From DQG towards DQG+T1+T2, one inequality at a time: singlet Tl₂, (6e, 8o)

The bond length is set to 3.42 Å. H is the Coulomb Hamiltonian of 6 electrons in the 8 natural orbitals of a ¹Ag CASSCF/def2-SVP (core potential on Tl) solution, with 18 inner orbitals (4 ag, 1 b₁g, 2 b₂g, 2 b₃g, 1 au, 4 b₁u, 2 b₂u, 2 b₃u) kept full. This finite model is defined by its integrals in double precision, and its lower bounds say nothing about the continuum.

Orbitals (D2h labels; main atomic weights):
1 (ag): σ; Tl 6s 70%, Tl 6p 27%
2 (b₁u): σ*; Tl 6s 91%
3 (ag): σ; Tl 6p 72%, Tl 6s 27%
4 (b₁u): σ*; Tl 6p 91%
5 (b₂u), 6 (b₃u): π; Tl 6p 82%, non-valence 18%
7 (b₂g), 8 (b₃g): π*; Tl 6p 89%, non-valence 11%

The determinant Φ with occupations |22200000⟩ lies at −343.0251 hartree. E is H's lowest singlet eigenvalue, in millihartree (mEh) from there, and −E will be called the correlation energy. Starting from the DQG lower bound, how much does each short violated inequality of type T1 or T2 buy?

Energy bounds are rounded outwards (lower ones down, upper ones up). The gaps and percentages that follow come from the printed numbers.

⟨H⟩ is linear in the one- and two-electron density matrices (the moments), so its minimum under conditions that every state obeys is a lower bound, here certified in interval arithmetic. The minimizing moments are called the optimum. With annihilators a, occupations n = a†a and their total N, ⟨B†B⟩ ≥ 0 for any linear combination B of monomials aa (D), a†a† (Q) or a†a (G). For aaa (T1) or a†aa (T2), the three-electron terms cancel in ⟨B†B + BB†⟩ ≥ 0. The moments are spin-invariant, and obey the sum rules ⟨X(N − 6)⟩ = ⟨XS_z⟩ = 0 for X = 1 or a†a.

Full CI (176 ¹Ag functions) gives a state Ψ with the leading weights |22200000⟩ 0.911, |22020000⟩ 0.026, |21100110⟩ 0.0070, |21101001⟩ 0.0070, |12120000⟩ 0.0070, |11200110⟩ 0.0058 and occupations 1.966, 1.944, 1.907, 0.073, 0.029, 0.029, 0.026, 0.026. Ψ proves E ≤ −50.0527 and is numerically exact, so a lower bound's gap to that is its own slack. DQG gives E ≥ −54.24, a gap of 8.4% of the correlation energy, and DQG+T1+T2 gives E ≥ −50.1047 (0.10%, in 0.7 s). Each step below finds a few monomials that expose a violation in the last optimum, imposes the condition on all their combinations (a small block of its matrix), and minimizes again. Progress is given as a share of the way from DQG to DQG+T1+T2. Moments are uncertified, and those of the DQG optimum include the occupations 1.955, 1.936, 1.875, 0.082, 0.046, 0.046, 0.030, 0.030.

Step 1. The optimum violates T2 on orbitals 1 [σ], 2 [σ*], 3 [σ] and 4 [σ*]. Take B₁ = a†₁↓a₄↑a₃↓ and B₂ = a†₄↓a₄↑a₂↓ (braces are anticommutators).
rounded mean of | Ψ | DQG
{B₁†, B₁} = (1−n₁↓)n₃↓n₄↑ + n₁↓(1−n₃↓)(1−n₄↑) = n₁↓ − n₁↓n₃↓ − n₁↓n₄↑ + n₃↓n₄↑ | 0.0207 | 0.0260
{B₂†, B₂} = n₂↓n₄↑(1−n₄↓) + (1−n₂↓)(1−n₄↑)n₄↓ | 0.0000 | −0.0004
{B₁†, B₂} = [n₄↑ + (1−n₄↑)]a†₃↓a†₄↓a₂↓a₁↓ = a†₃↓a†₄↓a₂↓a₁↓ | 0.0000 | 0.0079
The last column's −0.0004 for B₂ is already impossible, and the cross term makes it worse. For B = B₁ − 3B₂, ⟨B†B + BB†⟩ = 0.0260 − 9×0.0004 − 6×0.0079 = −0.0250, against 0.0207 in Ψ. Then E ≥ −54.15, up by 0.09, and 2.2% of the way.

Step 2. The optimum violates T2 on orbitals 1 [σ] and 4 [σ*]. For B = a†₄↓a₄↑a₁↑, {B†, B} = n₁↑n₄↑(1−n₄↓) + (1−n₁↑)(1−n₄↑)n₄↓ = n₄↓ + n₁↑n₄↑ − n₁↑n₄↓ − n₄↑n₄↓ has the rounded mean 0.0000 in Ψ, but −0.0012 in that optimum. Then E ≥ −54.12, up by 0.03, and 2.9% of the way.

Step 3. The optimum violates T1 on orbitals 1, 3 [σ] and 4 [σ*]. Take B₁ = a₄↑a₁↓a₁↑, B₂ = a₄↑a₃↑a₁↓ and B₃ = a₄↑a₃↓a₁↑.
rounded mean of | Ψ | after step 2
{B₁†, B₁} = n₁↑n₁↓n₄↑ + (1−n₁↑)(1−n₁↓)(1−n₄↑) = 1 − n₁↑ − n₁↓ − n₄↑ + n₁↑n₁↓ + n₁↑n₄↑ + n₁↓n₄↑ | 0.0304 | 0.0301
{B₂†, B₂} = n₁↓n₃↑n₄↑ + (1−n₁↓)(1−n₃↑)(1−n₄↑) | 0.0061 | 0.0043
{B₃†, B₃} = n₁↑n₃↓n₄↑ + (1−n₁↑)(1−n₃↓)(1−n₄↑) | 0.0061 | 0.0030
{B₁†, B₂} = −[n₁↓n₄↑ − (1−n₁↓)(1−n₄↑)]a†₁↑a₃↑ = (1 − n₁↓ − n₄↑)a†₁↑a₃↑ | −0.0120 | −0.0123
{B₁†, B₃} = [n₁↑n₄↑ − (1−n₁↑)(1−n₄↑)]a†₁↓a₃↓ = −(1 − n₁↑ − n₄↑)a†₁↓a₃↓ | 0.0120 | 0.0113
{B₂†, B₃} = [n₄↑ + (1−n₄↑)]a†₁↓a†₃↑a₃↓a₁↑ = a†₁↓a†₃↑a₃↓a₁↑ | −0.0053 | −0.0008
For B = B₁ + B₂ − B₃, the last column gives ⟨B†B + BB†⟩ = 0.0301 + 0.0043 + 0.0030 − 2×0.0123 − 2×0.0113 + 2×0.0008 = −0.0082, against 0.0052 in Ψ. Then E ≥ −54.08, up by 0.04, and 3.9% of the way.

Step 4. The optimum violates T2 on orbitals 4 [σ*], 5 [π] and 8 [π*]. Take B₁ = a†₅↓a₈↑a₄↓ and B₂ = a†₈↓a₅↑a₄↓.
rounded mean of | Ψ | after step 3
{B₁†, B₁} = n₄↓(1−n₅↓)n₈↑ + (1−n₄↓)n₅↓(1−n₈↑) = n₅↓ − n₄↓n₅↓ + n₄↓n₈↑ − n₅↓n₈↑ | 0.0075 | 0.0184
{B₂†, B₂} = n₄↓n₅↑(1−n₈↓) + (1−n₄↓)(1−n₅↑)n₈↓ | 0.0065 | −0.0005
{B₁†, B₂} = −[n₄↓ + (1−n₄↓)]a†₈↑a†₈↓a₅↓a₅↑ = −a†₈↑a†₈↓a₅↓a₅↑ | −0.0067 | −0.0049
The last column's −0.0005 for B₂ is already impossible, and the cross term makes it worse. For B = B₁ + 3B₂, ⟨B†B + BB†⟩ = 0.0184 − 9×0.0005 − 6×0.0049 = −0.0155, against 0.0258 in Ψ. Then E ≥ −54.08, with no visible gain.

Step 5. The optimum violates T2 on orbitals 4 [σ*], 5, 6 [π] and 7, 8 [π*]. Take B₁ = a†₈↓a₆↑a₄↓ and B₂ = a†₇↓a₅↑a₄↓.
rounded mean of | Ψ | after step 4
{B₁†, B₁} = n₄↓n₆↑(1−n₈↓) + (1−n₄↓)(1−n₆↑)n₈↓ = n₈↓ + n₄↓n₆↑ − n₄↓n₈↓ − n₆↑n₈↓ | 0.0132 | 0.0064
{B₂†, B₂} = n₄↓n₅↑(1−n₇↓) + (1−n₄↓)(1−n₅↑)n₇↓ | 0.0132 | 0.0056
{B₁†, B₂} = −[n₄↓ + (1−n₄↓)]a†₆↑a†₇↓a₈↓a₅↑ = −a†₆↑a†₇↓a₈↓a₅↑ | −0.0067 | −0.0079
In the last column the cross term's size exceeds the Cauchy–Schwarz limit √(0.0064×0.0056) = 0.0060. For B = B₁ + B₂, ⟨B†B + BB†⟩ = 0.0064 + 0.0056 − 2×0.0079 = −0.0038, against 0.0130 in Ψ. Then E ≥ −54.08, with no visible gain.

Step 6. The optimum violates T2 on orbitals 1 [σ] and 2, 4 [σ*]. Take B₁ = a†₂↓a₄↑a₁↓ and B₂ = a†₄↓a₄↑a₁↓.
rounded mean of | Ψ | after step 5
{B₁†, B₁} = n₁↓(1−n₂↓)n₄↑ + (1−n₁↓)n₂↓(1−n₄↑) = n₂↓ − n₁↓n₂↓ + n₁↓n₄↑ − n₂↓n₄↑ | 0.0124 | 0.0143
{B₂†, B₂} = n₁↓n₄↑(1−n₄↓) + (1−n₁↓)(1−n₄↑)n₄↓ | 0.0000 | 0.0006
{B₁†, B₂} = −[n₁↓n₄↑ − (1−n₁↓)(1−n₄↑)]a†₄↓a₂↓ = (1 − n₁↓ − n₄↑)a†₄↓a₂↓ | 0.0000 | 0.0053
In the last column the cross term's size exceeds the Cauchy–Schwarz limit √(0.0143×0.0006) = 0.0029. For B = B₁ − 2B₂, ⟨B†B + BB†⟩ = 0.0143 + 4×0.0006 − 4×0.0053 = −0.0045, against 0.0124 in Ψ. Then E ≥ −54.07, up by 0.01, and 4.1% of the way.

Step 7. The optimum violates T2 on orbitals 4 [σ*], 6 [π] and 7 [π*]. Take B₁ = a†₆↓a₇↑a₄↑ and B₂ = a†₇↓a₆↑a₄↑.
rounded mean of | Ψ | after step 6
{B₁†, B₁} = n₄↑(1−n₆↓)n₇↑ + (1−n₄↑)n₆↓(1−n₇↑) = n₆↓ − n₄↑n₆↓ + n₄↑n₇↑ − n₆↓n₇↑ | 0.0075 | 0.0194
{B₂†, B₂} = n₄↑n₆↑(1−n₇↓) + (1−n₄↑)(1−n₆↑)n₇↓ | 0.0065 | −0.0003
{B₁†, B₂} = −[n₄↑ + (1−n₄↑)]a†₇↑a†₇↓a₆↓a₆↑ = −a†₇↑a†₇↓a₆↓a₆↑ | −0.0067 | −0.0052
The last column's −0.0003 for B₂ is already impossible, and the cross term makes it worse. For B = B₁ + 3B₂, ⟨B†B + BB†⟩ = 0.0194 − 9×0.0003 − 6×0.0052 = −0.0145, against 0.0258 in Ψ. Then E ≥ −54.07, with no visible gain.

Step 8. The optimum violates T2 on orbitals 4 [σ*], 6 [π] and 7 [π*]. Take B₁ = a†₇↓a₇↑a₆↑ and B₂ = a†₄↓a₆↑a₄↑.
rounded mean of | Ψ | after step 7
{B₁†, B₁} = n₆↑n₇↑(1−n₇↓) + (1−n₆↑)(1−n₇↑)n₇↓ = n₇↓ + n₆↑n₇↑ − n₆↑n₇↓ − n₇↑n₇↓ | 0.0001 | 0.0001
{B₂†, B₂} = n₄↑(1−n₄↓)n₆↑ + (1−n₄↑)n₄↓(1−n₆↑) | 0.0000 | −0.0003
{B₁†, B₂} = −[n₆↑ + (1−n₆↑)]a†₄↓a†₇↑a₇↓a₄↑ = −a†₄↓a†₇↑a₇↓a₄↑ | 0.0000 | −0.0011
The last column's −0.0003 for B₂ is already impossible, and the cross term makes it worse. For B = B₁ + B₂, ⟨B†B + BB†⟩ = 0.0001 − 0.0003 − 2×0.0011 = −0.0024, against 0.0001 in Ψ. Then E ≥ −54.07, with no visible gain.

Some later steps, taken in the same way:
step | type | the block's lowest eigenvalue | E ≥ | of the way | gap over −E
10 | T2 | −0.0019 | −54.02 | 5.3% | 7.9%
15 | T2 | −0.0011 | −53.87 | 8.9% | 7.6%
20 | T2 | −0.00065 | −53.79 | 11% | 7.5%
30 | T2 | −0.00084 | −53.68 | 14% | 7.2%
40 | T2 | −0.00056 | −53.64 | 15% | 7.2%

At step 10, withdrawing the block of step 1, 2, 3, 4, 5, 6, 7 or 8 would cost 0.06, 0.01, 0.04, under 0.01, under 0.01, under 0.01, under 0.01 or under 0.01 mEh. After step 40, the whole matrices still have an eigenvalue of −0.0062 in T1 and −0.0093 in T2.